Weighted clusters for the spin-1/2 Heisenberg model in a field on the square-kagome lattice, J = (1, 1), h = 0.6

Spins 1/2 sit on the infinite square-kagome lattice (corner-sharing triangles around squares and octagons). Its 2D cell has six sites (A1, A2, B1 to B4), and B2(0,1) is B2 shifted by (0,1) cells. Each cell's twelve bonds form two symmetry classes:
class 1, J₁ = 1: A1–B1, A1–B2(0,1), A1–B3, A1–B4(0,1), A2–B1(−1,0), A2–B2(−1,0), A2–B3, A2–B4 (making a connected net)
class 2, J₂ = 1: B1–B2, B1–B3, B2–B4, B3–B4 (making squares)
H = Σ J Sᵢ·Sⱼ − h Σ Sᶻᵢ counts each bond once, with h = 0.6 and ħ = 1. Bound the ground-state energy per site, e.

Bounds are rounded outwards (lower ones down, upper ones up). Unless stated otherwise, gaps and percentages come from the printed numbers.

Let c₁, c₂ be the means of ⟨S·S⟩ over each class and m(A), m(B) those of ⟨Sᶻ⟩ over each letter's sites. Then e = (4/3)c₁ + (2/3)c₂ − 0.2 m(A) − 0.4 m(B). Let each bond take the field 0.15 |J| from an A site and 0.15 |J| from a B site. One bond splits by its total Sᶻ, with levels −0.75, 0.25, 0.1, 0.4. Term by term, e ≥ −2 × 0.75 = −1.5000.

Any state bounds e from above. These repeat a unit along the given cell vectors, perhaps with commuting or disjoint gates on top, so that interval arithmetic can evaluate them on the infinite lattice.
optimized unit | repeated by | e ≤
six unentangled spins | (1,0) (0,1) | −0.28 + 10⁻⁶
six spins with 12 commuting gates exp(−iθSᶻSᶻ), one a bond, in local axes | (1,0) (0,1) | −0.4185
one 12-site cluster | (1,0) (0,2) | −0.4509
one 12-site cluster joined by three 4-site gates | (1,0) (0,2) | −0.4597

For Anderson's cluster bound, spread one cell's total couplings, 8 for c₁, 4 for c₂, −1.2 for m(A) and −2.4 for m(B), over the matching terms in a cluster, to make an operator W. Averaged over its symmetry copies, ⟨W⟩ = 6e in the ground state, so e ≥ λ/6 for its lowest eigenvalue λ. The weights can be tuned, and other terms added with weights that cancel over equivalent places, since neither changes that average. These are six of 50 clusters tried with tuned weights, each the best trade-off of bound and simplicity in its size range, except III, picked as a weaker contrast:
I, B1 with its four neighbours: B1, B2, B3, A1, A2(1,0)
II, a class-1 bond with its five neighbours: A1, B1, B3, B2, A2(1,0), B2(0,1), B4(0,1)
III, a class-2 square with its four neighbours: B1, B2, B4, B3, A1, A2, A1(0,−1), A2(1,0)
IV, a triangle with its six neighbours: A1, B1, B3, B2, B4, A2, A2(1,0), B2(0,1), B4(0,1)
V, a triangle with its six neighbours and three further sites: A1, B1, B3, B2, B4, A1(0,−1), A2, A2(1,0), B2(0,1), B4(0,1), B1(0,−1), B3(0,−1)
VI, a triangle with its six neighbours and five further sites: A1, B1, B3, B2, B4, A1(0,−1), A2, A2(1,0), B2(0,1), B4(0,1), B1(−1,0), B3(1,0), B2(−1,0), B4(1,0)

The table has certified lower bounds on e, with the number of free weights in brackets. The gap is from a row's best bound to the best trial state's energy, relative to that energy's magnitude, 0.4597.
cluster | sites | bonds by class | equal weights | tuned weights | added pair terms | added three-site terms | gap | seconds
I | 5 | 4+2 | −0.5772 | −0.5504 (2) | −0.5493 (4) | −0.5460 (5) | 19% | 0.1
II | 7 | 6+3 | −0.5529 | −0.5097 (12) | −0.5076 (32) | −0.5010 (77) | 9.0% | 0.5
III | 8 | 8+4 | −0.5302 | none free | none free | none free | 15% | 0.4
IV | 9 | 8+5 | −0.5675 | −0.4989 (9) | −0.4985 (25) | −0.4899 (73) | 6.6% | 3
V | 12 | 12+6 | −0.5229 | −0.4869 (6) | −0.4860 (18) | −0.4809 (55) | 4.6% | 7
VI | 14 | 14+7 | −0.5266 | −0.4837 (16) | −0.4825 (78) | not run | 5.0% | 27
On V, tuned weights close 57% of the gap from −0.5229, added pair terms 1.4% and added three-site terms 8.1%. The 7 sites of II beat the 8 of III by 0.0292.

Number the sites of V from 1 to 12. Each row's terms share its weight evenly.
for | terms | equal weight | mean in a ground state of that W | tuned weight
c₁ | 1–2, 1–3, 4–6, 5–6 | 8/3 | −0.185 | 3.681
c₁ | 1–9, 1–10, 6–11, 6–12 | 8/3 | −0.243 | 1.985
c₁ | 2–8, 3–7, 4–8, 5–7 | 8/3 | −0.348 | 2.334
c₂ | 2–3, 4–5 | 4/3 | −0.317 | 1.785
c₂ | 2–4, 3–5 | 4/3 | −0.009 | 1.577
c₂ | 9–10, 11–12 | 4/3 | −0.250 | 0.638
m(A) | 1, 6 | −0.6 | 0.016 | −0.946
m(A) | 7, 8 | −0.6 | 0.178 | −0.254
m(B) | 2, 3, 4, 5 | −1.2 | −0.023 | −2.095
m(B) | 9, 10, 11, 12 | −1.2 | 0.175 | −0.305
Equal weights let c₁ be −0.348 on 2–8 but −0.185 on the equivalent 1–2. Tuning gives these two terms the weights 0.58 and 0.92, and both means become −0.246 in a mixture of the tuned W's lowest states. For total Sᶻ = −2, −1, 0, 1, 2, W's lowest levels are −2.6704, −2.9167, −2.9213, −2.9212, −2.9210, and no other sector goes below the least of them. With these rounded weights, interval Cholesky factorization proves W ≥ −2.9214, so e ≥ −0.4869.

That optimum still tells apart operators that the lattice makes equivalent. Added terms equalize the sets (a), (b) and (c) in turn, each the best of up to four tried, using four of the twelve further free weights.
set | added terms | mean just before its turn | weight
(a) | Sᶻ₁Sᶻ₄, Sᶻ₁Sᶻ₅, Sᶻ₂Sᶻ₆, Sᶻ₃Sᶻ₆ | −0.004 | 0.164
(a) | Sᶻ₂Sᶻ₇, Sᶻ₄Sᶻ₇, Sᶻ₃Sᶻ₈, Sᶻ₅Sᶻ₈ | −0.021 | −0.164
(b) | SˣSˣ + SʸSʸ on 1–6 | −0.014 | 0.058
(b) | SˣSˣ + SʸSʸ on 7–8 | −0.063 | −0.058
(c) | SˣSˣ + SʸSʸ on 1–2, 1–3, 4–6, 5–6 | −0.166 | −0.498
(c) | SˣSˣ + SʸSʸ on 1–9, 1–10, 6–11, 6–12 | −0.167 | −0.033
(c) | SˣSˣ + SʸSʸ on 2–8, 3–7, 4–8, 5–7 | −0.159 | 0.531
The ten earlier weights are now 4.06, 1.899, 2.041, 1.792, 1.611, 0.597, −0.953, −0.247, −2.127, −0.273. With this rounding, W ≥ −2.9167, so e ≥ −0.4862, a gain of 0.0007. With unrounded weights, the three steps bring 40%, 21% and 39% of the gain. The table's −0.4860 comes from a separate certificate, with all 18 free weights tuned to seven decimals.

The best lower bound is the table's entry for V with added three-site terms, whose certificate isn't printed. So −0.4809 ≤ e ≤ −0.4597, which is 0.1797 to 0.2009 below the unentangled state's −0.28. Diagonalizing 12 sites with periods (1,1) (1,−1) gives an uncertified −0.4719.
uncertified mean | optimum of cluster V | best trial state | difference × coefficient in e
c₁ | −0.2142 | −0.0747 | 0.1860
c₂ | −0.2121 | −0.4178 | −0.1371
m(A) | 0.1053 | 0.3908 | −0.0571
m(B) | 0.0818 | 0.0086 | 0.0293
The last column adds up to 0.0211, which differs from cluster V's gap of 0.0212 owing to rounding.

Retuning cluster V, without added terms, at other values of h gives these bounds, beside its uncertified means:
h | e ≥ | c₁ | c₂ | m(A) | m(B)
0 | −0.4664 | −0.23 | −0.23 | 0.00 | 0.00
0.2 | −0.4680 | −0.23 | −0.23 | 0.01 | 0.01
0.4 | −0.4730 | −0.23 | −0.22 | 0.06 | 0.04
0.8 | −0.5125 | −0.21 | −0.17 | 0.12 | 0.16
1 | −0.5433 | −0.20 | −0.17 | 0.14 | 0.17
1.4 | −0.6083 | −0.20 | −0.16 | 0.15 | 0.18
Used as a trial state at another h, the original ground state has energy e + (−(1/3)m(A) − (2/3)m(B))(h − 0.6), which can't be below that row's bound. Since e ≤ −0.4597, h = 1.4 gives (1/3)m(A) + (2/3)m(B) ≤ (−0.6083 + 0.4597)/(−0.8) ≤ 0.186 and h = 0 gives (1/3)m(A) + (2/3)m(B) ≥ (−0.4664 + 0.4597)/0.6 ≥ −0.012.